Relaxation rate of a birth–death process with saturable gain

A count n = 0, 1, 2, … rises by one at rate b(n) = 8n²/(n² + 16) + 3(n + 1)/(n + 2) (cooperative self-activation + saturable gain) and falls by one at rate d(n) = n (decay). Bound the generator's gap Δ, with no cut-off on n.

Bounds are rounded outwards (lower ones down, upper ones up), and the constant B in Hardy's inequality is rounded up. Percentages come from the printed bounds.

For any observable f, the differences f(n+1) − f(n) decay under a tridiagonal matrix whose row n is −d(n), a(n) = b(n) + d(n+1), −b(n+1). Constants drop out, so its lowest level is Δ. A positive trial vector with successive ratios v(n) gives Chen's Barta-type bound Δ ≥ inf κ(n), κ = a(n) − d(n)/v(n−1) − b(n+1)v(n).
With v = 1, κ = (n⁶ + 7n⁵ + 46n⁴ − 53n³ − 877n² − 720n + 48)/[(n + 3)(n + 2)(n² + 16)(n² + 2n + 17)], and runs 1/34, −0.379, −0.43, −0.22, 29/574, 0.286, …. Its least value is at n = 2, and gives no bound.

From π(n+1)/π(n) = b(n)/d(n+1), the equilibrium π runs 0.016, 0.024, 0.029, 0.037, 0.049, 0.064, 0.080, 0.093, 0.101, 0.102, 0.096, 0.084, 0.069, 0.053, 0.038, 0.026, 0.017, 0.010, 0.0059, 0.0033, …, with median 9. Hardy's inequality gives Δ ≥ 1/(4B), where B is the largest product of a tail's probability and the resistance Σ1/(πb) between it and the median. From the unrounded π, the largest on each side are 0.0393 × 40.3 for n ≤ 1 and 0.226 × 3.33 for n ≥ 12. So Δ ≥ 1/(4 × 1.59) ≥ 0.157.

To force κ ≥ x, take p(n) = b(n+1)v(n) from the pivots p(n) = a(n) − x − b(n)d(n)/p(n−1). Long values of b, d and a are shown to five digits, but used unrounded:
n | b | d | a | p at x = 0.41, rounded down | at 0.42, up
0 | 1.5 | 0 | 2.5 | 2.09 | 2.08
1 | 42/17 | 1 | 76/17 | 2.878 | 2.863
2 | 3.85 | 2 | 6.85 | 3.764 | 3.741
3 | 5.28 | 3 | 9.28 | 4.661 | 4.626
4 | 6.5 | 4 | 11.5 | 5.511 | 5.46
5 | 2138/287 | 5 | 3860/287 | 6.28 | 6.208
6 | 849/104 | 6 | 1577/104 | 6.953 | 6.854
7 | 1696/195 | 7 | 3256/195 | 7.531 | 7.395
8 | 9.1 | 8 | 18.1 | 8.023 | 7.836
9 | 9.4077 | 9 | 19.408 | 8.444 | 8.183
10 | 1119/116 | 10 | 2395/116 | 8.812 | 8.439
11 | 9.8349 | 11 | 21.835 | 9.148 | 8.596
12 | 699/70 | 12 | 1609/70 | 9.476 | 8.626
13 | 374/37 | 13 | 892/37 | 9.83 | 8.455
14 | 8657/848 | 14 | 25.209 | 10.25 | 7.885
15 | 10.292 | 15 | 26.292 | 10.82 | 6.293
16 | 1057/102 | 16 | 2791/102 | – | 0.5954
17 | 10.422 | 17 | 28.422 | – | −269.5
As p(15) ≥ b(16), continue with v = 1. Then κ(16 + j) − 0.41 ≥ (59j⁶ + 6077j⁵ + 262191j⁴ + 6042515j³ + 78116374j² + 534558704j + 1504618080)/[100(j + 19)(j + 18)(j² + 34j + 305)(j² + 32j + 272)] ≥ 0, so Δ ≥ 0.41. The pivot −269.5 shows that a finite block has a level at or below 0.42, so Δ ≤ 0.42.

The same two tests, with x optimized:
pivots kept | tail v | Δ ≥ | Δ ≤ | width over the best upper bound | seconds
4 | 1 | none | 0.951 | – | 0.3
8 | 1 | 0.228 | 0.563 | 81% | 0.3
12 | 1 | 0.389 | 0.459 | 17% | 0.3
15 | 1 | 0.4103 | 0.429 | 4.5% | 0.3
19 | 1 | 0.41410 | 0.4162 | 0.51% | 0.3
23 | 1 | 0.414337 | 0.41445 | 0.027% | 0.2
27 | 1 | 0.414345 | 0.414349 | <0.001% | 0.3

So 0.414345 ≤ Δ ≤ 0.414349, a width of under 0.001% of the upper bound. Hardy reaches 38% of that bound. The test function n has ⟨b⟩/Var n ≈ 8.569/15.36, about 1.35 times that bound (uncertified).